Deep tunnelling of CD₃ in 2-fluoro-4-methylthiophene

The CD₃ group of 2-fluoro-4-methylthiophene (SMILES Cc1csc(F)c1) turns about its C–C bond. In cm⁻¹, on 2π-periodic functions,

H = −2.78 d²/dφ² + V, V = 313(1 − cos 3φ)/2 − 10(1 − cos 6φ)/2.

V was fitted to MP2/def2-TZVP energies along a relaxed scan, and F = 2.78 comes from the reduced moment of inertia; the rounded numbers define H.

The ground state, of energy E₀, has period 2π/3. The lowest level whose state gains a phase exp(2πi/3) over that angle lies higher by δ. Bound δ without subtracting two energies. All claims are about this model, not about experiment.

Bounds on E₀, δ and the integrals M and R are rounded outwards (lower ones down, upper ones up), but the tabulated q± and ψ± to the nearest. Ratios, percentages and bounds on δ come from the printed numbers.

Put θ = 3φ, let ψ be the ground state, and write M = ∫ψ² dθ and R = ∫ψ⁻² dθ over one period. Write the other state as fψ, with f(θ + 2π) = exp(2πi/3)f(θ). Then δ = min 25.02∫ψ²|f′|²/∫ψ²|f|². Over any period f changes by √3|f|, so by Cauchy–Schwarz 3|f|² ≤ R∫ψ²|f′|², and δ ≥ 75.06/(MR). Since 4·10 < 313, V rises all the way from θ = 0 to π, and ψ falls. Now try f = 1 + (exp(2πi/3) − 1)t, with t(θ) = R⁻¹∫₀^θ ψ⁻². It has |f|² = 1 − 3t(1 − t), and ψ²t ≤ θ/R up to π, so ∫ψ²|f|² ≥ M − 3π²/R and δ ≤ 75.06/(MR − 3π²).

A rough E₀ is enough. With c = cos θ, exp(1.54c) has local energy 87.16257 − 117.9692c + 69.33743c² ≥ 36.9, which is Barta's lower bound. The state cos^6(θ/2) has ⟨c⟩ = 6/7 and energy 25.02·6²/44 + 313/14 − 10·13/(7·8) ≈ 20.47 + 22.36 − 2.32. So 36.9 ≤ E₀ ≤ 40.6.

Start at the barrier top with ψ = 1, ψ′ = 0, and follow ψ″ = qψ, q = (V − E₀)/25.02, into the well. By Sturm's comparison a larger q makes ψ larger. On 4 steps of 45°, use q₊ = (max V − 36.9)/25.02 or q₋ = (min V − 40.6)/25.02, with values of ψ± at each step's end:

θ | V | q₋ | q₊ | ψ₋ | ψ₊
180° to 135° | 313.0 to 262.2 | 8.855 | 11.04 | 5.22 | 6.83
135° to 90° | 262.2 to 146.5 | 4.233 | 9.003 | 31.6 | 75.5
90° to 45° | 146.5 to 40.8 | 0.009504 | 4.380 | 83.5 | 472
45° to 0° | 40.8 to 0.0 | −1.623 | 0.1574 | held | 1300

The first entries are cosh(2.976π/4) and cosh(3.322π/4). ψ₋ is held constant from the step on which it would turn down, since the true ψ keeps rising. Integrating exactly, M ≤ 2∫ψ₊² ≤ 1400000 and R ≤ 2∫ψ₋⁻² ≤ 0.675, which already proves δ ≥ 7.94×10⁻⁵ cm⁻¹. The table refines the steps, and its starred rows use 40.309 ≤ E₀ ≤ 40.31, from 9 plane waves and a Schur complement.

steps | M | R | δ | upper/lower | time
4 | [16900, 1400000] | [0.602, 0.675] | [7.94×10⁻⁵, 0.00740] | 93 | 1 ms
20 | [125000, 340000] | [0.6048, 0.6145] | [0.000359, 0.000994] | 2.8 | 2 ms
100 | [176000, 248000] | [0.6062, 0.6115] | [0.000494, 0.000704] | 1.43 | 7 ms
500 | [188000, 232000] | [0.6065, 0.6111] | [0.000529, 0.000659] | 1.25 | 40 ms
2500 | [190000, 229000] | [0.6066, 0.6110] | [0.000536, 0.000652] | 1.22 | 200 ms
2500* | [193500, 194800] | [0.610549, 0.610591] | [0.0006310, 0.0006356] | 1.0073 | 200 ms
20000* | [194060, 194240] | [0.6105669, 0.6105731] | [0.00063289, 0.00063365] | 1.0012 | 1.5 s

At 2500 steps the rough E₀ accounts for 96% of ln(upper/lower). In the end E₀ is known to 0.001 cm⁻¹ and δ to 7.6×10⁻⁷, or 0.12% of itself; subtraction would need both levels to 9 digits (uncertified, it gives 0.00063321). Half a tunnelling period of the CD₃ group in 2-fluoro-4-methylthiophene is about 2.6×10⁻⁸ s. Mathieu's deep-well formula 150.12·√(2/π)·s^(3/4)·exp(−4√s), with s = 313/25.02 ≈ 12.5100 and the term −10(1 − cos 6φ)/2 ignored, gives 0.000571, or 0.902 times the lower bound.

Gaps and ratios use the printed bounds unless stated. Intermediate decimals and uncertified values are each rounded from full precision. The final bounds are the row with 20000 steps, and the worked staircase is the first row.